A strict-correlation bound on the ground state of four electrons hopping on 9 sites of a square lattice

A finite lattice model has four spin-polarized electrons, at most one per site. The sites are A (0,0), B (1,0), C (0,1), D (1,1), E (2,1), F (0,2), G (1,2), H (2,2), J (1,3):

  A B
  C D E
  F G H
    J

The Coulomb pair energy 60/r is rounded to w = 60, 42, 30, 27, 21, 20, 19 at squared distances r² = 1, 2, 4, 5, 8, 9, 10. An attraction −w to each of B, D and H (−90 on the site itself) gives the rounded site energies v = A −123, B −177, C −129, D −192, E −162, F −99, G −150, H −159, J −92. With n_i counting the particles on site i, the Hamiltonian is Ĥ = T + Σ v_i n_i + W, where W is the total repulsion and T hops with amplitude −t = −20 along the bonds AB, AC, BD, CD, CF, DE, DG, EH, FG, GH, GJ. E₀ is its lowest eigenvalue.

Bounds are rounded outwards (lower ones down, upper ones up). Gaps come from the printed numbers.

The pair energies are
   B  C  D  E  F  G  H  J
A 60 60 42 27 30 27 21 19
B    42 60 42 27 30 27 20
C       60 30 60 42 27 27
D          60 42 60 42 30
E             27 42 60 27
F                60 30 42
G                   60 60
H                      42

Upper bounds. Without hopping, a best configuration (list of occupied sites) is ABDH, with repulsion 60 + 42 + 21 + 60 + 27 + 42 = 252 and site energy −651, so E₀ ≤ −399. A trial vector from diagonalizing 126 states gives E₀ ≤ −478.87, with ⟨n⟩ = A 0.15, B 0.87, C 0.38, D 0.51, E 0.60, F 0.21, G 0.49, H 0.64, J 0.16 (rounding makes them total 4.01). Gaps are relative to the 79.87 that hopping gains.

Lower bounds. For any potential u, Ĥ = (T + Σ (v_i + u_i) n_i) + (W − Σ u_i n_i). The first part describes free fermions, and is at least the sum of its lowest filled levels, which are rounded down here. The second is classical, and is at least its minimum over the 126 configurations.
1. Take u = 0. The filled levels sum to −223.20 − 186.13 − 166.81 − 162.56 = −738.70. The classical minimum is 172, at AEFJ. So E₀ ≥ −566.70 (gap 110%).
2. Take u = −v, which leaves bare hopping. The filled levels sum to −54.88 − 30.32 − 20.00 − 8.33 = −113.53. The classical minimum is 252 − 651 = −399, at ABDH (tied with BCDH, BCEH, BDEH, BDFH, BDGH and BDHJ). So E₀ ≥ −512.53 (gap 42%).
3. Take the mean field of the trial occupations, Σ_{j≠i} w_ij ⟨n_j⟩, rounded and shifted: u = (27, 0, 27, 65, 30, 22, 41, 15, 5). The filled levels sum to −191.70 − 169.43 − 138.14 − 130.01 = −629.28. The classical minimum is 205 − 127 = 78, at ADEJ (tied with ADFH). So E₀ ≥ −551.28 (gap 91%).
4. Maximize over u, which is Kohn–Sham theory with the strictly correlated functional, and round: u = (24, 49, 24, 72, 52, 7, 46, 43, 0). The filled levels sum to −166.96 − 141.80 − 125.59 − 116.27 = −550.62. The classical minimum is 228 − 171 = 57, at ABEG (tied with ADEJ, ADHJ, BCEG, BDFH and BDHJ). So E₀ ≥ −493.62 (gap 18%).

Before u is rounded, mixtures of the free ground states and of the classical minima share one density, A 0.18, B 0.83, C 0.53, D 0.46, E 0.55, F 0.26, G 0.54, H 0.45, J 0.19 (uncertified; rounding makes them total 3.99). The determinant of the filled levels is itself a trial state, with energy at most −472.5. The gap of 14.75 has two sources: the trial vector lies 3.32 above step 4's sum of levels and 11.43 above its classical minimum. Eight of the vector's likeliest configurations are
configuration | repulsion W | Σu | W − Σu above its minimum | probability
BCEG | 42 + 42 + 30 + 30 + 42 + 42 = 228 | 171 | 0 | 0.116
BDGH | 60 + 30 + 27 + 60 + 42 + 60 = 279 | 210 | 12 | 0.102
BCEH | 42 + 42 + 27 + 30 + 27 + 60 = 228 | 168 | 3 | 0.083
BDFH | 60 + 27 + 27 + 42 + 42 + 30 = 228 | 171 | 0 | 0.072
BDEG | 60 + 42 + 30 + 60 + 60 + 42 = 294 | 219 | 18 | 0.070
BEFH | 42 + 27 + 27 + 27 + 60 + 30 = 213 | 151 | 5 | 0.047
BDHJ | 60 + 27 + 20 + 42 + 30 + 42 = 221 | 164 | 0 | 0.046
BEGH | 42 + 30 + 27 + 42 + 60 + 60 = 261 | 190 | 14 | 0.044

Changing the hopping, with u optimized anew and each gap relative to that hopping's gain:
t | E₀ ≥, with u = 0 | E₀ ≥, best u | E₀ ≤ | gap
1 | −518.2 | −402.25 | −401.20 | 48%
3 | −519.6 | −409.84 | −406.77 | 40%
10 | −533.4 | −442.68 | −433.29 | 27%
20 | −566.7 | −493.62 | −478.87 | 18%
30 | −608.4 | −546.14 | −528.41 | 14%
100 | −973.3 | −928.10 | −910.28 | 3.5%